Bounds from concavity in the Falicov–Kimball model on the kagome strip at n = 17/10

Spin-½ electrons move on an infinite one-dimensional lattice with sites A, B, C, D and E in each cell. Each cell's bonds, with the far end's cell offset in brackets, are of three types:
  α (spokes): A–B, A–C, A–D, A–E
  β (edges): B–D, C–E
  γ (edges): D–B(1), E–C(1)
Coordination numbers are 4 for A, and 3 for B, C, D and E.

  H = −Σ_bonds t↑ T↑_ij + Σ_sites U d_i,

with T↑_ij = c†_i↑ c_j↑ + h.c., n_i = n_i↑ + n_i↓ and d_i = n_i↑ n_i↓. Here t↑ = 1 and U = 4. There are n = 17/10 electrons per site, or 17/2 per cell, with any magnetization, and e is the ground-state energy per site. What do energy bounds at other values of U prove about w = ⟨∂H/∂U⟩ per site, in any ground state at U = 4?

Bounds on e and w are rounded outwards (lower ones down, upper ones up), and a tiny safety margin can shift even round values. Gaps come from the printed numbers.

Here w = 0.2⟨d_i on A⟩ + 0.8⟨d_i on B, C, D and E⟩, averaged over equivalent terms. The ground state at U = 4 is a trial state at any other U, so e(U) ≤ e(4) + (U − 4)w. A lower bound at a larger U therefore limits w from below, and one at a smaller U from above.

Lower bounds come from Anderson's argument. In a symmetry-averaged state equivalent terms have equal means, so one cell of H − μ Σ n_i has the same mean as any cluster operator h with the same total coefficient for each type of term. That mean is at least the lowest level of h over all particle numbers. The equivalent sites are B ~ C ~ D ~ E. The coefficients are optimized on the sites A0 B0 D0 B1, and then on A0 B0 C0 D0 E0 B1 C1, there with T_ij and S_i·S_j allowed on further pairs (T_ij = Σ_σ (c†_iσ c_jσ + h.c.) and S_i the spin at i), in 2 s a point. Sites are named by position, so B1 is site B of cell 1. Upper bounds are from matrix-product states of bond dimension up to 56. The gap between the two is given relative to the energy that the upper bound gains over uncorrelated sites, filled at random so as to minimize just the on-site terms.

At U = 4, with sites numbered from 1 as listed, the coefficients on four sites, at μ = 6, round to
  h = −2 T↑_12 − 2 T↑_13 − 2 T↑_23 − 2 T↑_34 + 4 d_1 + 5.66 d_2 + 4.67 d_3 + 5.67 d_4 − 6 n_1 − 7.67 n_2 − 8.66 n_3 − 7.67 n_4.
With 0, 1, 2, … electrons the lowest levels are about 0.00, −12.09, −20.24, −27.19, −32.95, −37.23, −39.998, −40.004, −40.000. The proved minimum gives e ≥ [−40.0036 + 6 × 8.5]/5 ≥ 2.199.

At U = 8, the coefficients on four sites, at μ = 10, round to
  h = −2 T↑_12 − 2 T↑_13 − 2 T↑_23 − 2 T↑_34 + 8 d_1 + 11 d_2 + 10 d_3 + 11 d_4 − 10 n_1 − 13 n_2 − 14 n_3 − 13 n_4.
The levels are about 0.00, −17.25, −30.63, −42.06, −51.65, −57.24, −60.000, −60.000, −60.000. The proved minimum gives e ≥ [−60.0001 + 10 × 8.5]/5 ≥ 4.999.

The table's other lower bounds, including all those on 7 sites, come from separate certificates that are not shown. Unless stated otherwise, what follows uses the better lower bound in each row.
U | lower bound, 4 sites | lower bound, 7 sites | upper bound | uncorrelated sites | gap
0 | −0.601 | −0.601 | – | – | –
1 | 0.099 | 0.099 | – | – | –
2 | 0.799 | 0.799 | 1.106 | 1.400 | 104%
3 | 1.499 | 1.499 | – | – | –
4 | 2.199 | 2.199 | 2.507 | 2.800 | 105%
6 | 3.599 | 3.599 | – | – | –
8 | 4.999 | 4.999 | 5.307 | 5.600 | 105%
12 | 7.799 | 7.799 | – | – | –
16 | 10.599 | 10.599 | – | – | –

The chords from U = 4 are:
  to 0: w ≤ (2.507 + 0.601)/4 ≤ 0.777
  to 1: w ≤ (2.507 − 0.099)/3 ≤ 0.803
  to 2: w ≤ (2.507 − 0.799)/2 ≤ 0.854
  to 3: w ≤ (2.507 − 1.499) ≤ 1.008
  to 6: w ≥ (3.599 − 2.507)/2 ≥ 0.546
  to 8: w ≥ (4.999 − 2.507)/4 ≥ 0.623
  to 12: w ≥ (7.799 − 2.507)/8 ≥ 0.661
  to 16: w ≥ (10.599 − 2.507)/12 ≥ 0.674
So 0.674 ≤ w ≤ 0.777, from U = 16 and 0. The trial state has 0.700 (uncertified). With four sites the range is 0.674 to 0.777. The short chord to 6 is not the best, and over so small a step the gap 0.308 amounts to 0.15 in w.

At U = 2 the best chords go to 16 and 0: w ≥ (10.599 − 1.106)/14 ≥ 0.678 and w ≤ (1.106 + 0.601)/2 ≤ 0.854, against 0.701 in the trial state.
At U = 8 the best chords go to 16 and 0: w ≥ (10.599 − 5.307)/8 ≥ 0.661 and w ≤ (5.307 + 0.601)/8 ≤ 0.739, against 0.700 in the trial state.
These two ranges overlap, so they do not prove that w changes at all. Concavity also fills in the table: e(5) is at least the average of 2.199 and 3.599, so at least 2.899, and at most 2.507 + 1 × (0.777) ≤ 3.284.